Boundary terms in a cluster bound for the attractive Hubbard model on the cubic lattice of linked octahedra at n = 5/3

Spin-½ electrons move on an infinite three-dimensional lattice with sites A, B, C, D, E and F in each cell. Each cell's bonds, with the far end's cell offset in brackets, are of two types:
  α: A–B, A–C, A–E, A–F, B–C, B–D, B–F, C–D, C–E, D–E, D–F, E–F
  β: A–D(1,0,0), B–E(0,1,0), C–F(0,0,1)
Each site has five bonds.

  H = −Σ_bonds t T_ij + Σ_sites U d_i,

with T_ij = Σ_σ (c†_iσ c_jσ + h.c.), n_i = n_i↑ + n_i↓ and d_i = n_i↑ n_i↓. Here t = 1 and U = −6. There are n = 5/3 electrons per site, or 10 per cell, and e is the ground-state energy per site.

Take the cluster A000 B000 C000 D000 F001, with sites numbered 1 to 5 in that order. Sites are named by position, so B100 is site B of cell (1,0,0). Which equalities between the means of equivalent operators raise its lower bound on e most, starting from equal weights?

Bounds are rounded outwards (lower ones down, upper ones up). Gaps and percentages come from the printed numbers.

Averaging a ground state over the lattice's symmetries keeps its energy and gives equivalent terms equal means. All sites are equivalent. So if a cluster operator h has the same total coefficient, for each type of term, as one cell of H − μ Σ n_i, then 6e − 10μ = ⟨h⟩, which is at least the lowest level λ of h over all sectors of particle number and Sᶻ. Each bound has its own best μ, and a cluster's means refer to a mixture of the lowest states of h with the right density. The cluster has the bonds α 12 13 23 24 34, β 35. Equal weights give
  h = −2.4(T_12 + T_13 + T_23 + T_24 + T_34) − 3 T_35 − 7.2(d_1 + d_2 + d_3 + d_4 + d_5) − μ[1.2(n_1 + n_2 + n_3 + n_4 + n_5)],
and e ≥ −5.7598 at μ ≈ −0.72. The largest sector has 100 states. Some of the means that should agree are (uncertified)
  d_1 0.899, d_2 0.975, d_3 0.342, d_5 0.764;
  T_12 −0.046, T_13 0.646, T_23 0.253;
  n_1 1.874, n_2 1.966, n_3 0.934, n_5 1.686.

Upper bounds come from trial states. Uncorrelated sites, filled at random so as to minimize just the on-site terms, have energy −5. A BCS state (on-site pair amplitudes up to 0.32) gives e ≤ −5.3344. Separate rods holding 13/15 of the bonds, in matrix-product states of bond dimension 50, give e ≤ −5.3057. A gap is the distance from a lower bound to −5.3344, relative to the energy −5 + 5.3344 = 0.3344 gained over the uncorrelated sites.

If operators O₁ and O₂ are equivalent in the lattice, a multiple of O₁ − O₂ may be added to h, and the best one forces ⟨O₁⟩ = ⟨O₂⟩. Below, operators are averaged over the permutations generated by (1 4). We write X_ij = Σ_σ (c†_iσ c_jσ + h.c.) n_i,−σ, Y_ij = Σ_σ (c†_iσ c_jσ + h.c.)(n_i,−σ − n_j,−σ)² and R_kij = c†_k↑ c†_k↓ (c_i↓ c_j↑ + c_j↓ c_i↑) + h.c. For the five types of operator whose means disagree most, among simple ones on up to three orbitals, imposing just the most violated relation gives
  n_1 n_2 n_4 − n_1 n_3 n_4, with mean 3.911: e ≥ −5.6749;
  n_1 n_2 − n_1 n_3, with mean 2.010: e ≥ −5.6749;
  n_1 T_34 − n_1 T_24, with mean 1.343: e ≥ −5.6890;
  n_2 T_13 − n_3 T_12, with mean 1.336: e ≥ −5.6889;
  n_1 d_2 − n_1 d_3, with mean 1.213: e ≥ −5.6691.
Each step below makes such trials and keeps the best, reoptimizing all coefficients. An arrow is a translation, and ~ another symmetry.
step | O₁ | O₂ | their sites | ⟨O₁⟩, ⟨O₂⟩ before | both after | lower bound | its rise as a share of the starting gap
1 | n_1 d_2 | n_1 d_3 | A000 B000 ~ A000 C000 | 1.824, 0.611 | 1.172 | −5.6691 | 21%
2 | n_5 | n_2 | F001 ~ B000 | 1.828, 1.443 | 1.556 | −5.6370 | 7.5%
3 | n_3 d_1 | n_2 d_3 | C000 A000 ~ B000 C000 | 1.360, 1.053 | 1.260 | −5.6196 | 4.1%
4 | T_12 | T_23 | A000 B000 ~ B000 C000 | 0.489, −0.079 | 0.294 | −5.5687 | 12%
5 | n_2 n_3 | n_1 n_2 | B000 C000 ~ A000 B000 | 2.848, 2.756 | 2.825 | −5.5614 | 1.7%
6 | n_1 T_23 | n_2 T_13 | A000 B000 C000 ~ B000 A000 C000 | 0.484, 0.295 | 0.503 | −5.5554 | 1.4%
7 | n_1 T_35 | n_2 T_35 | A000 C000 F001 ~ B000 C000 F001 | 0.882, 0.798 | 0.838 | −5.5533 | 0.5%
8 | R_513 | R_523 | F001 A000 C000 ~ F001 B000 C000 | −0.120, −0.192 | −0.146 | −5.5469 | 1.5%
9 | X_13 | X_32 | A000 C000 ~ C000 B000 | 0.169, 0.131 | 0.144 | −5.5407 | 1.5%
10 | n_2 n_3 n_5 | n_1 n_3 n_5 | B000 C000 F001 ~ A000 C000 F001 | 4.587, 4.451 | 4.372 | −5.5350 | 1.3%
11 | Y_23 | Y_13 | B000 C000 ~ A000 C000 | 0.280, 0.231 | 0.224 | −5.5330 | 0.5%
12 | Y_15 | Y_25 | A000 F001 ~ B000 F001 | −0.137, −0.209 | −0.163 | −5.5314 | 0.4%

Steps 1, 3, 5, 6, 7, 8, 9, 10, 11 and 12 bring in operators that h did not contain. Rounded to three decimals, the final certificate, at μ = −1.406, adds to h
  3.296(n_1 d_2 − n_1 d_3) + 0.675(n_5 − n_2) + 4.774(n_3 d_1 − n_2 d_3) + 1.496(T_12 − T_23) + 1.046(n_2 n_3 − n_1 n_2) + 0.614(n_1 T_23 − n_2 T_13) + 0.101(n_1 T_35 − n_2 T_35) + 0.683(R_513 − R_523) + 2.228(X_13 − X_32) + 0.418(n_2 n_3 n_5 − n_1 n_3 n_5) + 0.471(Y_23 − Y_13) + 0.262(Y_15 − Y_25).
With 0, 1, 2, … electrons the lowest levels are about 0.00, −5.46, −14.72, −15.01, −18.53, −17.54, −19.128, −18.70, −19.129, −19.128, −19.128. The proved minimum gives e ≥ [−19.1287 − 1.406 × 10]/6 ≥ −5.5315. A separate certificate, not shown, has less rounded coefficients, and its own minimum over all particle numbers gives −5.5314.

Optimizing the weights of H's terms imposes 8 relations and gives −5.5465. Whole families, with S_i the spin at i, P_ij = c†_i↑ c†_i↓ c_j↓ c_j↑ + h.c. and S_ij = ½ c†_i σ c_j + h.c. (σ being the Pauli matrices), add to that:
family | more relations | lower bound | share of that gap closed
+ X_ij | 8 | −5.5123 | 16%
+ S_k·S_ij | 8 | −5.5164 | 14%
+ n_k S_i·S_j | 8 | −5.5165 | 14%
+ d_k S_i·S_j | 8 | −5.5178 | 14%
+ S_i·S_j | 3 | −5.5186 | 13%
+ Y_ij | 3 | −5.5227 | 11%
+ R_kij | 8 | −5.5273 | 9.1%
+ d_k T_ij | 8 | −5.5289 | 8.3%
+ n_k T_ij | 8 | −5.5346 | 5.6%
+ d_i d_j | 3 | −5.5389 | 3.6%
+ n_i d_j | 8 | −5.5409 | 2.6%
+ n_k n_i n_j | 2 | −5.5442 | 1.1%
+ n_i n_j | 3 | −5.5443 | 1.0%
+ the families on up to two orbitals together | 32 | −5.5041 | 20%
+ the families on up to three orbitals together | 82 | −5.5041 | 20%
The first eight families' largest mismatches at the optimized weights are X_13 0.175 against X_12 0.142; S_2·S_35 0.038 against S_1·S_35 0.023; n_2 S_1·S_5 −0.023 against n_1 S_2·S_5 −0.039; d_2 S_1·S_5 −0.011 against d_1 S_2·S_5 −0.019; S_1·S_5 −0.011 against S_2·S_5 −0.019; Y_15 −0.237 against Y_25 −0.309; R_125 0.154 against R_215 0.119; d_1 T_35 0.491 against d_2 T_35 0.471.
The families T_ij and P_ij, with four relations in all, gain next to nothing alone and have no row. The last row took <0.1 s from a warm start, and the twelve chosen relations reach 89% of its gain over their starting point.

The gap 0.1697 of the best bound splits among the terms of H by the difference of their uncertified means:
term | coefficient per site | mean in the bound | in the best trial state | part of the gap
d_i | −6 | 0.779 | 0.793 | −0.084
T_ij on α bonds | −2 | 0.282 | 0.209 | 0.146
T_ij on β bonds | −0.5 | 0.534 | 0.318 | 0.108

Result: −5.5041 ≤ e ≤ −5.3344, a gap of 51%. The lower bound comes from adding the families on up to two orbitals together, by a separate certificate that is not shown.